Two-mode Dicke model of 50 + 20 qubits with a direct dipole coupling

Qubits with Pauli matrices X, Y, Z form groups of N = 50 and 20, and Σₛ sums over group s. They couple to two untruncated modes through q = a + a†, q′ = b + b† and yₛ = ΣₛXᵢ/√Nₛ. In units of a's quantum,
H = a†a + 4b†b + 0.25Σ₁Zᵢ + 2Σ₂Zᵢ + 0.6qy₁ + 0.25qy₂ − 0.2q′y₁ + 0.5q′y₂ + 0.25y₁y₂.
Enclose the ground energy E over all spin sectors, and ⟨q²⟩.

Bounds are rounded outwards (lower ones down, upper ones up), and product states' energies are rounded up. Gaps come from the printed numbers.

With |A|² = A†A, a†a = |a − a†|²/4 + q²/4 − 1/2, so the commuting coordinates x = (q, q′, y₁, y₂) have the potential xᵀKx/4, with K = [1, 0, 1.2, 0.5; 0, 4, −0.4, 1; 1.2, −0.4, 0, 0.5; 0.5, 1, 0.5, 0]. The qubits' splittings are Δ = 0.5, 4. If each group were an oscillator (Holstein–Primakoff), the squared frequencies would be the eigenvalues of diag(1, 4, 0.5, 4)(K + diag(0, 0, 0.5, 4)), so z⁴ − 33.25z³ + 277.71z² − 252.77z − 109.76 = 0 and z ≈ −0.318, 1.42, 12.1, 20.0. A negative root means that ⟨X⟩ = 0 is unstable at large N, so there is no estimate. A product state with ⟨X⟩ = 0.941, 0, and each mode in its best Gaussian state, gives E ≤ −60.6114. Ritz's method on 19968 permutation-symmetric states about it gives E ≤ −60.6757, a gain of C ≈ 0.0643.

From below, subtract |A|²/4 for one operator A on each mode and each qubit, as if the ground state were a Gaussian in x.
For a: A = (a − a†) + 0.9641q − 0.0099q′ + 1.1574y₁ + 0.102y₂. Its commutator leaves (0.9641 − 1)/2 = −0.01795.
For b: A = 2(b − b†) − 0.0197q + 1.9839q′ − 0.2221y₁ + 0.2525y₂. Its commutator leaves (3.9678 − 4)/2 = −0.0161.
For a qubit of group 1: A = −icY + 1.2167(X − y₁/√50) + (0.169q − 0.0162q′ + 0.2076y₁ + 0.016y₂)/√50. Its own X has the weight 1.2167 + (0.2076 − 1.2167)/50 = 1.196518, so c = 0.5/1.196518 ≈ 0.41788 makes the commutator supply 0.25Z. In the sum over the group, Σ(X − y/√N)² = N − y² and its cross terms cancel, so the group costs 50(c² + 1.2167²)/4 ≤ 20.6873.
For a qubit of group 2: A = −icY + 2.0017(X − y₂/√20) + (0.2037q + 0.2523q′ + 0.2192y₁ + 1.9829y₂)/√20. Its own X has the weight 2.0017 + (1.9829 − 2.0017)/20 = 2.00076, so c = 4/2.00076 ≈ 1.99924, and the cost is 20(c² + 2.0017²)/4 ≤ 40.0189.
Let W's rows be the linear forms in x that end each A. What is left of K is
K + diag(0, 0, 1.2167², 2.0017²) − WᵀW = [0.00006841, −0.00002829, 0.00003985, 0.00001532; −0.00002829, 0.00012505, 0.00014141, 0.00004858; 0.00003985, 0.00014141, 0.00030932, 0.00005217; 0.00001532, 0.00004858, 0.00005217, 0.00049423].
That is positive semidefinite, with the nonzero pivots 6.8e-5, 1.1e-4, 6.6e-5, 4.5e-4, so E ≥ −0.01795 − 0.0161 − 20.6873 − 40.0189 = −60.74025.

With more digits, and with parts of W left out:
restriction | lower bound | gap/C | time
no x in the modes' A (adiabatic) | −63.114 | 38 | 20 ms
W diagonal | −62.595 | 30 | 20 ms
no q or q′ in the qubits' A | −60.828 | 2.4 | 20 ms
no y in the modes' A | −61.222 | 8.5 | 20 ms
no restriction | −60.7362 | 0.94 | 20 ms

Re-optimized squares give H + 0.01q² ≥ −60.1204 and H − 0.01q² ≥ −61.4134. Subtracting E ≤ −60.6757 and dividing shows 55.53 ≤ ⟨q²⟩ ≤ 73.77 in the ground state, where a's vacuum has 1.

With one thing changed, and C taken afresh in each row:
change | product state's ⟨X⟩ | its energy | oscillator estimate | E | gap/C
mode–qubit couplings × 0.25 | 0, 0 | −52.500000 | −52.533958 | [−52.533887, −52.533871] | 4.7e-4
× 0.5 | 0, 0 | −52.50000 | −52.61769 | [−52.61572, −52.61500] | 0.0063
× 0.75 | 0.806, −0.075 | −54.263 | unstable | [−54.419, −54.337] | 1.1
× 1.5 | 0.989, 0.316 | −84.163 | unstable | [−84.299, −84.260] | 0.40
× 2 | 0.997, 0.682 | −124.556 | unstable | [−124.701, −124.639] | 0.75
each N × 4 | 0.941, 0 | −242.445 | unstable | [−242.570, −242.509] | 0.95
each N × 20 | 0.941, 0 | −1212.229 | unstable | [−1212.353, −1212.293] | 0.94